Random springs in a harmonic comb: the zero-point energy

Atoms of mass 1 on the infinite comb (a backbone of A sites, each with one B site hanging from it) have one displacement x each. An A site (1/2 of all) has 2 backbone bonds and 1 tooth bond, and a B site has 1 tooth bond. A bond costs ½K(x_i − x_j)², with K = 1 (backbone) and 3 (tooth), and each site has a tether 2x². Independently, with probability 1/5, each tooth bond has its stiffness multiplied by 4.
Bound the quantum ground-state energy per atom, e, with ħ = 1.

Bounds and ranges, including those in percent, are rounded outwards (lower ends down, upper ends up). Gaps and other percentages come from the printed bounds.

Let ξ = 1 or 4 be the factor on a tooth bond's stiffness, so that ξ_k = ⟨ξᵏ⟩ = 1.6, 4, 13.6, 52. With D the force-constant matrix in mass-weighted coordinates, e = ½ tr √D per atom. This is 1.382281 to 1.382282 if every ξ = 1, and 1.901934 to 1.901935 if every ξ = 4. It is jointly concave in the ξ's and, as a trace norm, jointly convex in their square roots. By Jensen's inequality, the uniform crystal with ξ = 1.6 gives e ≤ 1.5094, and that with ξ = 1.44 = ⟨√ξ⟩² gives e ≥ 1.4771. Raising one ξ lowers D^(−1/2), and with it the slope of e in any other, so e is also concave in the probability. Two pure domains thus give e ≥ 4/5 × 1.382281 + 1/5 × 1.901934 ≥ 1.4862.

At most μ₀ = 1 mode per atom can have ω > 0. The moments μ_k = tr Dᵏ per atom are sums over closed walks on the springs. Staying on one has the weight K(1/m_i + 1/m_j), and stepping to another at the same atom ±K/m (a tether is a spring with one end fixed). Using one tooth bond j times brings a factor ξ_j:
μ₁ = 5 + 3ξ₁ = 9.8
μ₂ = 27 + 30ξ₁ + 18ξ₂ = 147
μ₃ = 158 + 243ξ₁ + 270ξ₂ + 108ξ₃ = 3095.6
μ₄ = 995 + 1896ξ₁ + 2844ξ₂ + 18ξ₁² + 2160ξ₃ + 648ξ₄ = 78522.68

Now 2e sums ω over the modes, and μ_k sums ω²ᵏ. By Hölder's inequality, e ≤ ½√(μ₀μ₁) ≤ 1.5653 and e ≥ ½√(μ₁³/μ₂) ≥ 1.2651. Polynomials that are nonnegative for ω ≥ 0 and have no odd power beyond ω, summed over the modes, do better:
(ω − 3)²(ω − 5)²(ω² + 16ω + 79) = ω⁶ − 83ω⁴ + 3811ω² − 15360ω + 17775 ≥ 0, so 30720e ≤ 17775μ₀ + 3811μ₁ − 83μ₂ + μ₃, or e ≤ 1.4980.
ω(ω − 3)²(ω − 5)²(79ω³ + 1264ω² + 7201ω + 15360) = 79ω⁸ − 5597ω⁶ + 145549ω⁴ − 2066175ω² + 3456000ω ≥ 0, so 6912000e ≥ 2066175μ₁ − 145549μ₂ + 5597μ₃ − 79μ₄, or e ≥ 1.4432.

Such polynomials with n double roots need the moments up to μ_2n, and the best roots are Gauss nodes. The moments are exact, from an expansion in the fluctuations of ξ with the listed number of terms.
n | μ_2n/μ_(2n−1) | terms | e ≥ | e ≤ | gap/upper bound | seconds from n − 1 to n
2 | 25.4 | 24 | 1.449 | 1.495 | 3.1% | 0.002
3 | 28.5 | 60 | 1.48496 | 1.48636 | 0.094% | 0.003
4 | 29.0 | 122 | 1.48581 | 1.48626 | 0.030% | 0.003
5 | 29.1 | 238 | 1.486153 | 1.486230 | 0.0052% | 0.004
6 | 29.1 | 453 | 1.486218 | 1.486225 | 0.00047% | 0.005
In all, 1.486218 ≤ e ≤ 1.486225.

The random mixture lies 0.0003% to 0.0010% above two pure domains. At other probabilities, with n = 15:
probability | μ₁ | μ₂ | e ≥ | e ≤ | excess over domains
0.1 | 8.9 | 111 | 1.434253 | 1.434254 | 0.0003% to 0.0006%
0.25 | 10.25 | 165 | 1.512208 | 1.512209 | 0.0008% to 0.0010%
0.5 | 12.5 | 255 | 1.642126 | 1.642127 | 0.001% to 0.002%
0.75 | 14.75 | 345 | 1.772035 | 1.772036 | 0.0007% to 0.0009%
0.9 | 16.1 | 399 | 1.849975 | 1.849976 | 0.0002% to 0.0004%